Two strictly correlated electrons in a Gaussian dot with a dome-shaped core

In the continuous plane, two electrons have a density ρ that is the sum of a part ∝ (1 − r²/4) for r < 2, holding 1.2, and a part ∝ exp(−r²/4), holding 0.8. Pairs at distance d repel with w = 1/d. V is the least mean repulsion of any plan, a joint distribution of the two positions with density ρ.

Bounds on the repulsion are rounded outwards (lower ones down, upper ones up). Gaps come from the printed numbers.

The distance is at most r₁ + r₂, with equality on opposite sides of the centre. Its mean is therefore at most ∫rρ ≈ 1.2·(16/15) + 0.8·1.772 ≈ 2.698, and as w is falling and convex, V ≥ w(∫rρ) ≥ 0.370. Placing the second electron at −r₁ gives V ≤ ∫ρ/(4r) ≤ 0.578. Convexity also makes it best to match small radii with large ones, since swapping partners brings two distances closer together whenever one pair has both larger radii. With N(r) the mean number within r, the optimal plan has N(r₁) = t and N(r₂) = 2 − t, for t uniform in (0, 1). The two radii meet at r = 1.24.

To bound its energy, cut t into K equal slices. Since w is convex, a pair's mean repulsion in a slice is at least w at its mean distance (Jensen), and at most the chord of w there, drawn across all distances that the positions' ranges allow (w at the least, if they are unbounded). For K = 5, with the chords from unrounded radii:
t | inner radius | outer radius | mean distance | repulsion ≥ | ≤
0 to 0.2 | 0 to 0.508 | 2.35 to ∞ | 0.3366 + 3.035 | 0.296 | 0.425
0.2 to 0.4 | 0.508 to 0.732 | 1.80 to 2.35 | 0.625 + 2.02 | 0.378 | 0.386
0.4 to 0.6 | 0.732 to 0.914 | 1.58 to 1.80 | 0.8251 + 1.682 | 0.398 | 0.402
0.6 to 0.8 | 0.914 to 1.08 | 1.40 to 1.58 | 0.9979 + 1.488 | 0.402 | 0.405
0.8 to 1 | 1.08 to 1.24 | 1.24 to 1.40 | 1.16 + 1.32 | 0.403 | 0.405

Averaging over the slices, with the last upper bound standing for V in gap/V:
K | V ≥ | V ≤ | gap/V | time
1 | 0.370 | 0.807 | 116% | <0.01 s
2 | 0.372 | 0.505 | 35% | <0.01 s
5 | 0.3754 | 0.4046 | 7.7% | <0.01 s
20 | 0.37672 | 0.37969 | 0.79% | 0.03 s
100 | 0.376852 | 0.377139 | 0.076% | 0.1 s
500 | 0.376865 | 0.376900 | 0.0093% | 0.4 s

The dual certificate is the Kantorovich potential u, with u′(r) = w′(r + f), where f is the partner's radius, and u(∞) = 0. Then u(r₁) + u(r₂) − w(d) is greatest on the plan, where it equals 0.709, so V = ∫ρu − 0.709. Uncertified values:
r | N(r) | f | w(r + f) | u(r) | u(f)
0.11 | 0.010 | 4.20 | 0.232 | 0.705 | 0.236
0.25 | 0.050 | 3.33 | 0.279 | 0.696 | 0.293
0.44 | 0.151 | 2.58 | 0.331 | 0.678 | 0.362
0.63 | 0.302 | 1.977 | 0.384 | 0.654 | 0.439
0.78 | 0.450 | 1.735 | 0.398 | 0.631 | 0.476
0.91 | 0.595 | 1.583 | 0.401 | 0.610 | 0.501
1 | 0.702 | 1.49 | 0.402 | 0.595 | 0.516
1.2 | 0.950 | 1.28 | 0.403 | 0.563 | 0.550
1.3 | 1.075 | 1.18 | 0.403 | 0.547 | 0.566
1.5 | 1.314 | 0.986 | 0.402 | 0.514 | 0.598
1.8 | 1.601 | 0.731 | 0.395 | 0.466 | 0.638
2.6 | 1.852 | 0.4347 | 0.330 | 0.360 | 0.679